CH⁶⁺ at a bond length of 0.25: bounding the mean distance from the nucleus of charge 6 from both sides by a moment bootstrap

An electron moves around two fixed nuclei on the z axis: A, of charge 6, at z = −0.125, and B, of charge 1, at z = 0.125. Its distances are a from A and b from B. E is the ground-state energy. In atomic units, without the constant Coulomb energy between A and B,
  H = −∇²/2 + V, with V = −6/a − 1/b.
Take it as known from a trial state that E ≤ −21.6234. The trial state's other means are not bounds, however. The task is to bound the mean distance from the nucleus of charge 6 in the exact state, without a basis set.

Use the prolate spheroidal coordinates λ = 4(a + b) and μ = 4(a − b), and let p = λ² − μ², so that λ ≥ 1, −1 ≤ μ ≤ 1 and V = 40μ/p − 56λ/p. The lowest state is unique and has no nodes, so it is a function of λ and μ. With Δ = ∇²,
  |∇λ|² = 64(λ² − 1)/p, |∇μ|² = 64(1 − μ²)/p, ∇λ·∇μ = 0, Δλ = 128λ/p, Δμ = −128μ/p.
The quantity to bound is the mean of O = λ/8 + μ/8. In the trial state, which comes from a large variational calculation, this mean is about 0.240 (computed).

Let ψ be the lowest state, ⟨X⟩ the mean of X with weight |ψ|², and g = ∇ ln ψ. For any function f, ⟨f(H − E)⟩ = 0, which after integrating by parts reads
  ⟨f|g|²/2 + f(V − E) − Δf/4⟩ = 0.
For any vector field Y, integrating by parts gives
  ⟨Y·g + div Y/2⟩ = 0,
where div(h∇v) = ∇h·∇v + hΔv. Here Y and ∇f must stay bounded near the charges, have no jumps, and grow at most like a power, so that no boundary term is left. The bootstrap keeps a few of these identities, forgets that they come from a wave function, and allows any probability distribution of the configuration and of g that satisfies them. The bound is the most extreme mean of any allowed distribution. An identity that this distribution already satisfies can't improve it alone. One that it violates may not either, if other distributions tie with it. To prove a bound, add the identities with multipliers, so that f and Y become sums. Completing the square in g gives
  ⟨f(V − E) − Δf/4 + div Y/2 − |Y|²/(2f)⟩ ≤ 0, provided that f ≥ 0.
As f ≥ 0, this stays true with E raised to −21.6234. Call the function in these brackets U. Then if O + U ≥ C everywhere, ⟨O⟩ ≥ C, and if O − U ≤ C everywhere, ⟨O⟩ ≤ C. “Proved” means that this was verified rigorously for all configurations by Bernstein subdivision. Proved bounds are rounded outwards. Limits are for ε → 0⁺, and a vanishing probability can still add to a mean that is large there. The distributions are rounded, so they meet even the kept identities only to within about 3% of their terms.

Each round scans a list of 26 simple identities (27 for the upper bound) for single additions, taking each f with its matching Y. It also looks for groups, by adding all the identities up to some degree and, if they gain, dropping the least useful in turn. It sets aside additions that gain too little, are numerically doubtful, or would bring more than 6 new identities or 14 in all. Of the rest it keeps the one with the largest estimate of ln(old gap/new gap)/(n + 1), even if another has a better bound. Here n is the number of identities added, and the gap is to the trial state's mean of O. Any other additions shown are picked afterwards, and only if their bounds are worse and don't nearly tie. The tests on the distributions also come afterwards, and play no part in the choice.

First the lower bound. Start with (1) and (2):
  (1) f = 1: ⟨|g|²⟩/2 + 40⟨μ/p⟩ − 56⟨λ/p⟩ − E = 0.
  (2) Y = ∇λ: ⟨∇λ·g⟩ + 64⟨λ/p⟩ = 0.
With f = 0.0002 and Y = 0.0005∇λ, ⟨O⟩ ≥ 0.02 is proved.
The allowed distribution with the smallest ⟨O⟩ is about this one (computed), which no wave function has:
  probability 1 at λ = 1.22, μ = −1 (on the axis, 0.028 from A), with g = −2.5∇λ

Round 1. Some of the candidate identities, tested on this distribution with E = −21.6234:
  (3) Y = μ∇λ: ⟨μ∇λ·g⟩ + 64⟨λμ/p⟩ = 0.
    Here the left side is 160 − 160 ≈ 0.
  (4) f = λμ: ⟨λμ|g|²⟩/2 + 40⟨λμ²/p⟩ − 56⟨λ²μ/p⟩ − E⟨λμ⟩ = 0.
    Here the left side is −244 + 100 + 171 − 26 ≈ 1.
  (5) Y = λμ∇λ: ⟨λμ∇λ·g⟩ + 96⟨λ²μ/p⟩ − 32⟨μ/p⟩ = 0.
    Here the left side is 195 − 293 + 66 ≈ −32.
  (6) Y = ∇μ: ⟨∇μ·g⟩ − 64⟨μ/p⟩ = 0.
    Here the left side is 0 + 131 ≈ 131.
  (7) f = λ: ⟨λ|g|²⟩/2 − 32⟨λ/p⟩ − 56⟨λ²/p⟩ + 40⟨λμ/p⟩ − E⟨λ⟩ = 0.
    Here the left side is 244 − 80 − 171 − 100 + 26 ≈ −81.
  (8) Y = λ∇λ: ⟨λ∇λ·g⟩ + 96⟨λ²/p⟩ − 32⟨1/p⟩ = 0.
    Here the left side is −195 + 293 − 66 ≈ 32.
  (9) Y = λ∇μ: ⟨λ∇μ·g⟩ − 64⟨λμ/p⟩ = 0.
    Here the left side is 0 + 160 ≈ 160.
Adding identities to those kept so far would give (computed):
  (3): no gain (meaning under about 1% of what is left to gain)
  (4) and (5): no gain
  (6): ⟨O⟩ ≥ 0.106
  (7) and (8): ⟨O⟩ ≥ 0.040
  (9): ⟨O⟩ ≥ 0.149
Keep (9). With f = 0.0133 and Y = 0.013∇λ + 0.007λ∇μ, ⟨O⟩ ≥ 0.147 is proved.
The allowed distribution with the smallest ⟨O⟩ is about this one (computed), which no wave function has:
  probability 1 at λ = 1.73, μ = −0.54 (0.15 from A), with g = −0.977∇λ − 0.911∇μ
  probability 0.14ε at λ = 1, μ = ε − 1 (at A), with g = −0.977∇λ − 0.526∇μ

Round 2. Some of the candidate identities, tested on this distribution with E = −21.6234:
  (10) f = μ: ⟨μ|g|²⟩/2 + 32⟨μ/p⟩ − 56⟨λμ/p⟩ + 40⟨μ²/p⟩ − E⟨μ⟩ = 0.
    Here the left side is −15.9 − 8.6 + 23.3 + 7.1 − 11.7 ≈ −5.8.
  (3) as above.
    Here the left side is 24.9 − 26.6 ≈ −1.7.
  (11) Y = μ∇μ: ⟨μ∇μ·g⟩ + 32⟨1/p⟩ − 96⟨μ²/p⟩ = 0.
    Here the left side is 8.3 + 14.1 − 17.1 ≈ 5.3.
  (7) as above.
    Here the left side is 51.0 − 22.7 − 66.0 − 16.6 + 37.4 ≈ −16.9.
  (8) as above.
    Here the left side is −80 + 113 − 14 ≈ 19.
  (6) as above.
    Here the left side is −15.3 + 17.3 ≈ 2.0.
  (12) f = λ²: ⟨λ²|g|²⟩/2 + 32⟨1/p⟩ − 96⟨λ²/p⟩ − 56⟨λ³/p⟩ + 40⟨λ²μ/p⟩ − E⟨λ²⟩ = 0.
    Here the left side is 88 + 14 − 113 − 111 − 27 + 65 ≈ −84.
  (13) Y = λ²∇λ: ⟨λ²∇λ·g⟩ + 128⟨λ³/p⟩ − 64⟨λ/p⟩ = 0.
    Here the left side is −138 + 254 − 45 ≈ 71.
Adding identities to those kept so far would give (computed):
  (3), (7), (8), (10) and (11): ⟨O⟩ ≥ 0.198
  (11): ⟨O⟩ ≥ 0.150
  (3) and (10): ⟨O⟩ ≥ 0.152
  (6): ⟨O⟩ ≥ 0.152
  (12) and (13): no gain
Keep (3), (7), (8), (10) and (11). Leaving one of them out would give, for example (computed):
  (3), (7), (8) and (10) alone: ⟨O⟩ ≥ 0.178
  (3), (7), (10) and (11) alone: ⟨O⟩ ≥ 0.163
With f = 0.0202 + 0.00277λ − 0.0133μ and Y = (0.0172 + 0.004λ − 0.011μ)∇λ + (0.008λ − 0.009μ)∇μ, ⟨O⟩ ≥ 0.196 is proved.
The allowed distribution with the smallest ⟨O⟩ is about this one (computed), which no wave function has:
  probability 0.913 at λ = 1.75, μ = −0.51 (0.16 from A), with g = −0.937∇λ − 0.584∇μ
  probability 0.087 at λ = 1.46, μ = 0.94 (0.065 from B), with g = −1.08∇λ − 0.27∇μ
  probability 0.25ε at λ = 1/ε + 1, μ = 1 (far away, on the axis, on the side of B), with g = −1.44∇λ − 2.89∇μ
  probability 0.091ε at λ = 1, μ = ε − 1 (at A), with g = −0.888∇λ − 0.469∇μ

Round 3. Some of the candidate identities, tested on this distribution with E = −21.6234:
  (6) as above.
    Here the left side is −9.15 + 9.35 ≈ 0.20.
  (14) Y = μ²∇μ: ⟨μ²∇μ·g⟩ + 64⟨μ/p⟩ − 128⟨μ³/p⟩ = 0.
    Here the left side is −2.47 − 9.35 + 3.94 ≈ −7.88.
  (12) as above.
    Here the left side tends to +∞.
  (15) Y = λ²∇μ: ⟨λ²∇μ·g⟩ − 64⟨λ²μ/p⟩ = 0.
    Here the left side is −27.9 + 26.5 ≈ −1.4.
  (16) Y = λμ∇μ: ⟨λμ∇μ·g⟩ + 32⟨λ/p⟩ − 96⟨λμ²/p⟩ = 0.
    Here the left side is 7.8 + 23.0 − 27.2 ≈ 3.6.
Adding identities to those kept so far would give (computed):
  (6): ⟨O⟩ ≥ 0.199
  (6), (12) and (14): ⟨O⟩ ≥ 0.231
  (15): no gain
  (16): ⟨O⟩ ≥ 0.200
Keep (6), (12) and (14). Leaving one of them out would give, for example (computed):
  (6) and (12) alone: ⟨O⟩ ≥ 0.222
  (6) and (14) alone: ⟨O⟩ ≥ 0.204
With f = 0.08909 − 0.009λ − 0.00867μ + 0.00034λ² and Y = (0.06472 − 0.003λ − 0.0048μ)∇λ + (0.053 − 0.00264λ − 0.01μ − 0.0016μ²)∇μ, ⟨O⟩ ≥ 0.2303 is proved.
The allowed distribution with the smallest ⟨O⟩ is about this one (computed), which no wave function has:
  probability 0.504 at λ = 1.54, μ = −0.28 (0.16 from A), with g = −0.783∇λ − 0.658∇μ
  probability 0.33 at λ = 3.24, μ = −0.47 (0.35 from A), with g = −0.847∇λ − 0.722∇μ
  probability 0.096 at λ = 1.4, μ = −1 (on the axis, 0.050 from A), with g = −0.761∇λ − 0.672∇μ
  probability 0.036 at λ = 3.2, μ = −1 (on the axis, 0.28 from A), with g = −0.827∇λ − 0.731∇μ
  probability 0.034 at λ = 4.4, μ = 1 (on the axis, 0.43 from B), with g = −0.986∇λ − 0.628∇μ
  probability 0.057ε at λ = 1 + ε, μ = 1 (at B), with g = −0.793∇λ − 0.54∇μ

Round 4. Some of the candidate identities, tested on this distribution with E = −21.6234:
  (17) f = μ²: ⟨μ²|g|²⟩/2 − 32⟨1/p⟩ + 96⟨μ²/p⟩ − 56⟨λμ²/p⟩ + 40⟨μ³/p⟩ − E⟨μ²⟩ = 0.
    Here the left side is 5.9 − 12.4 + 15.2 − 13.4 − 3.3 + 6.0 ≈ −2.0.
  (18) Y = μ²∇λ: ⟨μ²∇λ·g⟩ + 64⟨λμ²/p⟩ = 0.
    Here the left side is −13.6 + 15.3 ≈ 1.7.
  (19) Y = μ³∇μ: ⟨μ³∇μ·g⟩ + 96⟨μ²/p⟩ − 160⟨μ⁴/p⟩ = 0.
    Here the left side is 0.3 + 15.2 − 21.9 ≈ −6.4.
Adding identities to those kept so far would give (computed):
  (17) and (18): ⟨O⟩ ≥ 0.2326
  (19): ⟨O⟩ ≥ 0.2335
Keep (19). With f = 0.12099 − 0.0096λ − 0.0071μ + 0.0004λ² and Y = (0.08937 − 0.003λ − 0.0033μ)∇λ + (0.075 − 0.003λ − 0.011μ − 0.0027μ² − 0.0006μ³)∇μ, ⟨O⟩ ≥ 0.2332 is proved.

Now the upper bound. Start with (1) and (2).
No bound is found with these alone, so the search first adds (7) and (11).
With f = 0.0005 + 0.0065λ and Y = 0.01∇λ − 0.007μ∇μ, ⟨O⟩ ≤ 0.356 is proved.
The allowed distribution with the largest ⟨O⟩ is about this one (computed), which no wave function has:
  probability 0.61 at λ = 1.66, μ = −0.61 (0.13 from A), with g = −0.886∇λ − 0.378∇μ
  probability 0.39 at λ = 4.6, μ = 1 (on the axis, 0.45 from B), with g = −0.329∇λ + 0.23∇μ

Round 1. Some of the candidate identities, tested on this distribution with E = −21.6234:
  (18) as above.
    Here the left side is −17.7 + 15.8 ≈ −1.9.
  (3) as above.
    Here the left side is 7.3 − 10.9 ≈ −3.6.
  (9) as above.
    Here the left side is −6.5 + 10.9 ≈ 4.4.
  (8) as above.
    Here the left side is −80 + 107 − 9 ≈ 18.
Adding identities to those kept so far would give (computed):
  (18): ⟨O⟩ ≤ 0.352
  (3): ⟨O⟩ ≤ 0.350
  (3), (8) and (9): ⟨O⟩ ≤ 0.265
Keep (3), (8) and (9). Leaving one of them out would give, for example (computed):
  (3) and (9) alone: ⟨O⟩ ≤ 0.325
  (3) and (8) alone: ⟨O⟩ ≤ 0.299
With f = 0.0044 + 0.01075λ and Y = (0.0091 + 0.006λ − 0.0035μ)∇λ + (0.006λ − 0.0045μ)∇μ, ⟨O⟩ ≤ 0.267 is proved.
The allowed distribution with the largest ⟨O⟩ is about this one (computed), which no wave function has:
  probability 0.73 at λ = 1.65, μ = −0.63 (0.13 from A), with g = −0.958∇λ − 0.575∇μ
  probability 0.14 at λ = 2.23, μ = 1 (on the axis, 0.15 from B), with g = −0.669∇λ − 0.313∇μ
  probability 0.13 at λ = 1.55, μ = 0.52 (0.13 from B), with g = −0.787∇λ − 0.33∇μ
  probability 0.66ε at λ = 1/ε + 1, μ = 1 (far away, on the axis, on the side of B), with g = −0.558∇λ − 0.558∇μ

Round 2. Some of the candidate identities, tested on this distribution with E = −21.6234:
  (14) as above.
    Here the left side is −3.02 − 8.37 + 4.44 ≈ −6.95.
  (5) as above.
    Here the left side is −5.9 − 27.5 + 4.2 ≈ −29.2.
  (15) as above.
    Here the left side is −21.2 + 18.4 ≈ −2.8.
  (6) as above.
    Here the left side is −7.91 + 8.37 ≈ 0.46.
  (12) as above.
    Here the left side tends to +∞.
  (13) as above.
    Here the left side tends to −∞.
Adding identities to those kept so far would give (computed):
  (14): ⟨O⟩ ≤ 0.2644
  (5): no gain
  (15): ⟨O⟩ ≤ 0.2649
  (6): ⟨O⟩ ≤ 0.2634
  (12) and (13): ⟨O⟩ ≤ 0.2575
Keep (12) and (13). With f = 0.00454 + 0.00825λ + 0.00055λ² and Y = (0.00744 + 0.005λ − 0.003μ + 0.0004λ²)∇λ + (0.005λ − 0.0041μ)∇μ, ⟨O⟩ ≤ 0.2581 is proved.
The allowed distribution with the largest ⟨O⟩ is about this one (computed), which no wave function has:
  probability 0.431 at λ = 1.34, μ = −0.57 (0.096 from A), with g = −0.999∇λ − 0.545∇μ
  probability 0.26 at λ = 3.9, μ = −1 (on the axis, 0.36 from A), with g = −0.799∇λ − 0.524∇μ
  probability 0.25 at λ = 2.46, μ = 1 (on the axis, 0.18 from B), with g = −0.68∇λ − 0.291∇μ
  probability 0.059 at λ = 1.52, μ = 0.44 (0.14 from B), with g = −0.798∇λ − 0.316∇μ

Round 3. Some of the candidate identities, tested on this distribution with E = −21.6234:
  (5) as above.
    Here the left side is 35.2 − 24.0 + 4.0 ≈ 15.2.
  (10) as above.
    Here the left side is −6.57 − 3.95 + 8.67 + 6.74 − 4.97 ≈ −0.08.
  (4) as above.
    Here the left side is −18.2 + 13.2 + 14.0 − 14.9 ≈ −5.9.
  (6) as above.
    Here the left side is −7.36 + 7.91 ≈ 0.55.
Adding identities to those kept so far would give (computed):
  (10): no gain
  (6): ⟨O⟩ ≤ 0.2550
  (4) and (5): ⟨O⟩ ≤ 0.2505
Keep (4) and (5). Leaving one of them out would give, for example (computed):
  (5) alone: ⟨O⟩ ≤ 0.2543
  (4) alone: ⟨O⟩ ≤ 0.2562
With f = 0.0004 + 0.0052λ + 0.00113λ² + 0.0018λμ and Y = (0.00315 + 0.003λ − 0.001μ + 0.0009λ² + 0.0015λμ)∇λ + (0.003λ − 0.0016μ)∇μ, ⟨O⟩ ≤ 0.251 is proved.
The allowed distribution with the largest ⟨O⟩ is about this one (computed), which no wave function has:
  probability 0.756 at λ = 1.85, μ = −0.33 (0.19 from A), with g = −0.875∇λ − 0.475∇μ
  probability 0.13 at λ = 4.35, μ = −0.86 (0.44 from A), with g = −0.756∇λ − 0.383∇μ
  probability 0.063 at λ = 4.1, μ = 1 (on the axis, 0.39 from B), with g = −0.743∇λ − 0.22∇μ
  probability 0.043 at λ = 1, μ = 0.62 (between A and B, 0.048 from B), with g = −0.938∇λ − 0.26∇μ
  probability 0.008 at λ = 1.02, μ = −0.98 (0.0050 from A), with g = −1.3∇λ − 0.911∇μ

Round 4. Some of the candidate identities, tested on this distribution with E = −21.6234:
  (15) as above.
    Here the left side is −23.0 + 23.4 ≈ 0.4.
  (6) as above.
    Here the left side is −7.17 + 8.46 ≈ 1.29.
  (10) as above.
    Here the left side is −6.1 − 4.2 + 11.6 + 6.3 − 6.0 ≈ 1.6.
  (14) as above.
    Here the left side is −1.2 − 8.5 + 11.0 ≈ 1.3.
Adding identities to those kept so far would give (computed):
  (15): no gain
  (6): ⟨O⟩ ≤ 0.2485
  (6) and (15): ⟨O⟩ ≤ 0.2473
  (10): ⟨O⟩ ≤ 0.2494
  (14): no gain
Keep (6) and (15). With f = 0.0145 − 0.00174λ + 0.00249λ² + 0.0012λμ and Y = (0.01075 − 0.0012λ − 0.0014μ + 0.002λ² + 0.0009λμ)∇λ + (0.01 − 0.0035λ − 0.0027μ + 0.0015λ²)∇μ, ⟨O⟩ ≤ 0.2476 is proved.

Together, 0.2332 ≤ ⟨O⟩ ≤ 0.2476.